Delsarte–Yudin and Cohn–Woo three-point bounds for 31 particles on the sphere S¹⁵ with the Riesz repulsion 1/r¹²

N = 31 classical particles lie on the unit sphere in ℝ¹⁶, and r is the chord between two. The energy E sums 1/r¹² over all 465 pairs, and E₀ is its minimum.

Bounds are rounded outwards (lower ones down, upper ones up). The percentages that pairs and triples leave or close come from the printed bounds.

With t = x·y = 1 − r²/2, a pair has f(t) = 1/(2 − 2t)⁶. The zonal polynomials of S¹⁵ are P₁ = t, P₂ = (16t² − 1)/15, P₃ = (6t³ − t)/5, P₄ = (120t⁴ − 36t² + 1)/85, … By the addition theorem, each structure factor S_k = 1 + (2/31) Σ_pairs P_k(t) is a sum of squares. For h = Σ c_k P_k,
E = 480.5 c₀ − 15.5 h(1) + Σ_pairs (f − h) + 15.5 Σ_(k≥1) c_k S_k,
so E₀ ≥ 480.5 c₀ − 15.5 h(1) if h ≤ f and c₁, c₂, … ≥ 0.

Where should h touch f? The uniform moments are ⟨t^j⟩ = 0, 1/16, 0, … If S₁ to S_m vanished, a particle's 30 partners would have Σ t^j = 31⟨t^j⟩ − 1 = −1, 15/16, −1, … up to j = m. Rule m, the Gauss or Radau quadrature for these sums, puts w partners at each root t of a polynomial. As f's derivatives are nonnegative, its Hermite interpolant there is an h ≤ f. Each has c_k ≥ 0, and proves E₀ ≥ 15.5 Σ w f. The last column is the rule's own 1 + Σ w P_(m+1)(t), which no real configuration can make negative. All entries are calculated from the unrounded t and w.
m | polynomial | t (w) | f(t) | lower bound | S_(m+1)
1 | 30t + 1 | −1/30 (30) | 0.01283 | 5.96 | −0.96
2 | (t + 1)(464t + 1) | −1 (0.94), −0.002 (29.06) | 0.0002441, 0.01542 | 6.9518 | 0.075
At m = 3, 224t² + 240t + 1 has a root outside (−1, 1). Rule 2 has S₄ = 2.3, S₅ = 0.059, S₆ = 1.8, S₇ = 0.064, S₈ = 2.0, and nothing negative up to k = 14, so by duality those degrees add nothing.

For an explicit h of degree 2, round the nodes to −1, 0, 0 (doubled where h is tangent). Calculated unrounded and shown to 6 decimals, f's divided differences are
order 0: 0.000244, 0.015625, 0.015625
order 1: 0.015381, 0.09375
order 2: 0.078369
h = 0.000244 + 0.015381(t + 1) + 0.078369(t + 1)t
= 0.015625 + 0.09375t + 0.078369t²
= 0.020523 + 0.09375 P₁ + 0.073471 P₂.
Here f − h = (t + 1)t² f⁽³⁾(ξ)/6 ≥ 0, h(1) = 0.187744 and E₀ ≥ 6.951.

Could real particles follow rule 2? Call its shells A, B. The polynomials ℓ_a = Σ ℓ_ak P_k that are 1 on shell a and 0 on the others are −0.0022 − 1.0022 P₁, 1.0022 + 1.0022 P₁. Sums of their products would be uniform averages, so a pair in shell c, at t, would carry 31 Σ ℓ_ak ℓ_bk P_k(t)/n_k − ℓ_a(1)δ_bc − ℓ_b(1)δ_ac triangles with the other sides a and b, where n_k = 1, 16 counts harmonics. The table uses the unrounded t and ℓ.
ab on c | Gram determinant | count
AA on A | −4 | 0.063
AB on A | −1.004 | −0.126
BB on A | −2×10⁻⁵ | 29.188
AA on B | −1.004 | −0.004
AB on B | −2×10⁻⁵ | 0.941
BB on B | 1 | 27.121
The count is negative for AB on A and AA on B. The count is positive, although a negative determinant forbids the triangle, for AA on A, BB on A and AB on B.

For three distinct particles x, y, z let u = x·y, v = x·z, p = y·z − uv and q = (1 − u²)(1 − v²). The zonal polynomials of the azimuths about x become Q₀ = 1, Q₁ = p, Q₂ = (15p² − q)/14, Q₃ = (17p³ − 3pq)/14, Q₄ = (323p⁴ − 102p²q + 3q²)/224, Q₅ = (399p⁵ − 190p³q + 15pq²)/224, … Averaged over triples, M_k[i, j] = 29⟨u^i v^j Q_k⟩ + ⟨u^(i+j) (1 − u²)^k⟩ is positive semidefinite, by the same addition theorem, and the Gram determinant requires q ≥ p². A semidefinite program adds this up to total degree D, and interval arithmetic verifies its bound.
D | moments | nearest shells t (w) with w > 0.06, uncertified | lower bound | seconds
4 | 10 | −1 (0.9), −0.002 (29) | 6.9590 | 0.1
6 | 22 | −0.99 (1), −0.03 (1.9), 9×10⁻⁵ (27.1) | 6.9697 | 0.2
8 | 40 | −1 (0.4), −0.99 (0.5), −0.001 (29) | 6.9782 | 0.9
10 | 66 | −1 (0.8), −0.97 (0.1), −0.11 (0.2), −0.0008 (28.8) | 6.9833 | 1.5
12 | 101 | −1 (0.8), −0.97 (0.1), −0.17 (0.1), −0.02 (3.4), 0.001 (25.6) | 6.9840 | 1.5
14 | 146 | −1 (0.9), −0.95 (0.1), −0.07 (0.6), −0.0003 (28.4) | 6.9841 | 6.8

The best of 1000 numerical descents has, numerically, 2 kinds of site (30 + 1). Its pairs lie at t = −0.998 (×15), −0.029 (×30), 0.001 (×420), where f = 0.0002454, 0.01316, 0.01570 (at the unrounded t). Its verified energy gives 6.9841 ≤ E₀ ≤ 6.9943. Pairs alone leave 0.61% of the upper bound. Triples close 16.9% of that at D = 4, 42.1% at D = 6, 62.1% at D = 8, 74.1% at D = 10, 75.8% at D = 12 and 76.0% at D = 14, leaving 0.15%.

At D = 8 the gain over pairs (uncertified) falls to 9% without M₁ and 26% without M₂. It stays above 95% without any one of q ≥ p², M₀, M₃ and M₄. At D = 14, S₁ to S₄ are 0.0029, 0.012, 0.069, 2.3 in the relaxed optimum and 0.00053, 0.031, 0.044, 2.3 in the trial. On the trial, the certificate's slack comes from M₂ (91%) and smaller terms (9%). No pair's slack can exceed the gap, so interval bounds on it show that a ground state has every r in [0.93, 1.01] or [1.09, 2].